A Bose mixture of 2 + 8 particles with masses 1 and 1

In the 3D continuum (ħ = 1), 2 bosons A of mass 1 and 8 bosons B of mass 1 attract through −g/r, with g = 1 for AA, 1 for BB and 4 for AB. Bound the lowest energy E at zero total momentum.

Final and intermediate bounds are rounded outwards (lower ones down, upper ones up). Gaps come from the printed bounds.

1. Sharing the kinetic energy. Give like pairs k = (pᵢ − pⱼ)/2, and unlike ones, with i in A, k = xpᵢ − ypⱼ, where x + y = 1. Each k is conjugate to its pair's separation, so if the kinetic energy is Σ ak², H is a sum of hydrogen atoms, each at least −g²/(4a). Let S and S′ be each species' sum of p², and ±Q its total momentum. Then Σ k² is (2S − Q²)/4 over AA, (8S′ − Q²)/4 over BB, and 8x²S + 2y²S′ + 2xyQ² over AB. Matching the kinetic energy fixes the three a. The best x below comes from a scan.
x = 1/2: 0.2(2S − Q²)/4 + 0.2(8S′ − Q²)/4 + 0.2(2S + S′/2 + Q²/2) = S/2 + S′/2,
so E ≥ −(1²/0.2 + 28·1²/0.2 + 16·4²/0.2)/4 = −1425/4 ≥ −356.3.
x = 1/3: (4/9)(2S − Q²)/4 + (1/9)(8S′ − Q²)/4 + (5/16)(8S/9 + 8S′/9 + 4Q²/9) = S/2 + S′/2,
so E ≥ −(1²/(4/9) + 28·1²/(1/9) + 16·4²/(5/16))/4 ≥ −268.4.

2. Local energy. For ψ > 0, E is at least the least Hψ/ψ (Barta). Take a product of e^(−cr) over pairs, with c = μg and μ the reduced mass. Every 1/r cancels, each pair leaves −c²/(2μ), and each angle leaves −w cos θ, with w the product of the corner's two c over its mass. Maximize each triangle's three angles together. With unit vectors eᵢ along the opposite sides, taken round the triangle, Σ wᵢ cos θᵢ = w₁w₂w₃(Σ 1/wᵢ² − |Σ eᵢ/wᵢ|²)/2. Drop the square, unless one 1/w outweighs the other two: then the maximum is on a line, the two larger w less the smallest. Here c = 1/2 for AA, 1/2 for BB and 2 for AB, and the pairs leave −1/4 − 28·(1/4) − 16·4 = −285/4.
Eight triangles AAB: w = 1, 1, 4 give at most (4·1 + 4·1 + 1/4)/2 = 4.125
56 triangles ABB: w = 4, 1, 1 give at most (4·1 + 4·1 + 1/4)/2 = 4.125
56 triangles BBB: w = 1/4, 1/4, 1/4 give at most 3·(1/4)/2 = 0.375
So E ≥ −285/4 − 8·4.125 − 56·4.125 − 56·0.375 = −1425/4 ≥ −356.3.

3. Product states. Any state bounds E from above, by −V²/(4T) after the best dilation, where V is its attraction and T its kinetic energy less the centre of mass's. N particles of mass m add N(1/m − 1/10)⟨p²⟩/2 to T. Clouds from e^(−ar) and e^(−br) have ⟨1/r₁₂⟩ = ab(a² + 3ab + b²)/(a + b)³, which is 5a/8 at a = b. For e^(−ar²/2) and e^(−br²/2) it's 2√(ab/(π(a + b))). T is 0.9 of an A's ⟨p²⟩ plus 3.6 of a B's.
With A in e^(−4r) and B in e^(−3r), T = 0.9·16 + 3.6·9 = 46.8 and V = 5·4/8 + 28·5·3/8 + 64·4·3·(4² + 3·4·3 + 3²)/7³ ≥ 191.58. So E ≤ −191.58²/(4·46.8) ≤ −196.0.
With A in e^(−5r²/2) and B in e^(−3r²/2), T = 1.5·(0.9·5 + 3.6·3) = 22.95 and V = (2/√π)(√(5/2) + 28·√(3/2) + 64·√(15/8)) ≥ 139.36. So E ≤ −139.36²/(4·22.95) ≤ −211.5.

Result: −268.4 ≤ E ≤ −211.5. Relative to the trial state's total binding, 211.5, the gaps are 68.5% (shared kinetic energy at x = 1/2), 26.9% (shared kinetic energy at x = 1/3) and 68.5% (local energy). Alone, each species' energy is at least −N²(N − 1)mg²/16 (Hall–Post), or −1/4 − 28 in all, so mixing gains at least 183.2.

Second case. 2 bosons A of mass 1 and 8 bosons B of mass 1 attract through −g/r, with g = 1 for AA, 3 for BB and 1 for AB.

1. Sharing the kinetic energy.
x = 1/2: 0.2(2S − Q²)/4 + 0.2(8S′ − Q²)/4 + 0.2(2S + S′/2 + Q²/2) = S/2 + S′/2,
so E ≥ −(1²/0.2 + 28·3²/0.2 + 16·1²/0.2)/4 = −1345/4 ≥ −336.3.
x = 5/8: (29/529)(2S − Q²)/4 + (121/529)(8S′ − Q²)/4 + (80/529)(25S/8 + 9S′/32 + 15Q²/32) = S/2 + S′/2,
so E ≥ −(1²/(29/529) + 28·3²/(121/529) + 16·1²/(80/529))/4 ≥ −306.5.

2. Local energy. Here c = 1/2 for AA, 3/2 for BB and 1/2 for AB, and the pairs leave −1/4 − 28·(9/4) − 16·(1/4) = −269/4.
Eight triangles AAB: w = 1/4, 1/4, 1/4 give at most 3·(1/4)/2 = 0.375
56 triangles ABB: w = 1/4, 3/4, 3/4 give at most 3/4 + 3/4 − 1/4 = 1.25
56 triangles BBB: w = 9/4, 9/4, 9/4 give at most 3·(9/4)/2 = 3.375
So E ≥ −269/4 − 8·0.375 − 56·1.25 − 56·3.375 = −1317/4 ≥ −329.3.

3. Product states. T is 0.9 of an A's ⟨p²⟩ plus 3.6 of a B's.
With A in e^(−5r) and B in e^(−8r), T = 0.9·25 + 3.6·64 = 252.9 and V = 5·5/8 + 84·5·8/8 + 16·5·8·(5² + 3·5·8 + 8²)/13³ ≥ 484.00. So E ≤ −484.00²/(4·252.9) ≤ −231.5.
With A in e^(−3r²/2) and B in e^(−7r²/2), T = 1.5·(0.9·3 + 3.6·7) = 41.85 and V = (2/√π)(√(3/2) + 84·√(7/2) + 16·√2.1) ≥ 204.86. So E ≤ −204.86²/(4·41.85) ≤ −250.7.

Result: −306.5 ≤ E ≤ −250.7. Relative to the trial state's total binding, 250.7, the gaps are 34.1% (shared kinetic energy at x = 1/2), 22.3% (shared kinetic energy at x = 5/8) and 31.4% (local energy).

Third case. 2 bosons A of mass 1 and 8 bosons B of mass 1 attract through −g/r, with g = 2 for AA, 3 for BB and 4 for AB.

1. Sharing the kinetic energy.
x = 1/2: 0.2(2S − Q²)/4 + 0.2(8S′ − Q²)/4 + 0.2(2S + S′/2 + Q²/2) = S/2 + S′/2,
so E ≥ −(2²/0.2 + 28·3²/0.2 + 16·4²/0.2)/4 = −640.
x = 0.46: (3581/14161)(2S − Q²)/4 + (2629/14161)(8S′ − Q²)/4 + (3125/14161)(1.6928S + 0.5832S′ + 0.4968Q²) = S/2 + S′/2,
so E ≥ −(2²/(3581/14161) + 28·3²/(2629/14161) + 16·4²/(3125/14161))/4 ≥ −633.4.

2. Local energy. Here c = 1 for AA, 3/2 for BB and 2 for AB, and the pairs leave −1 − 28·(9/4) − 16·4 = −128.
Eight triangles AAB: w = 2, 2, 4 give at most (4·2/2 + 4·2/2 + 2·2/4)/2 = 4.5
56 triangles ABB: w = 4, 3, 3 give at most (4·3/3 + 4·3/3 + 3·3/4)/2 = 5.125
56 triangles BBB: w = 9/4, 9/4, 9/4 give at most 3·(9/4)/2 = 3.375
So E ≥ −128 − 8·4.5 − 56·5.125 − 56·3.375 = −640.

3. Product states. T is 0.9 of an A's ⟨p²⟩ plus 3.6 of a B's.
With A in e^(−r) and B in e^(−r), T = 0.9 + 3.6 = 9/2 and V = 2·5·1/8 + 84·5·1/8 + 64·5·1/8 = 93.75. So E ≤ −93.75²/(4·(9/2)) = −15625/32 ≤ −488.2.
With A in e^(−7r²/2) and B in e^(−3r²), T = 1.5·(0.9·7 + 3.6·6) = 41.85 and V = (2/√π)(2·√(7/2) + 84·√3 + 64·√(42/13)) ≥ 298.19. So E ≤ −298.19²/(4·41.85) ≤ −531.1.

Result: −633.4 ≤ E ≤ −531.1. Relative to the trial state's total binding, 531.1, the gaps are 20.5% (shared kinetic energy at x = 1/2), 19.3% (shared kinetic energy at x = 0.46) and 20.5% (local energy). Alone, each species' energy is at least −N²(N − 1)mg²/16 (Hall–Post), or −1 − 252 in all, so mixing gains at least 278.1.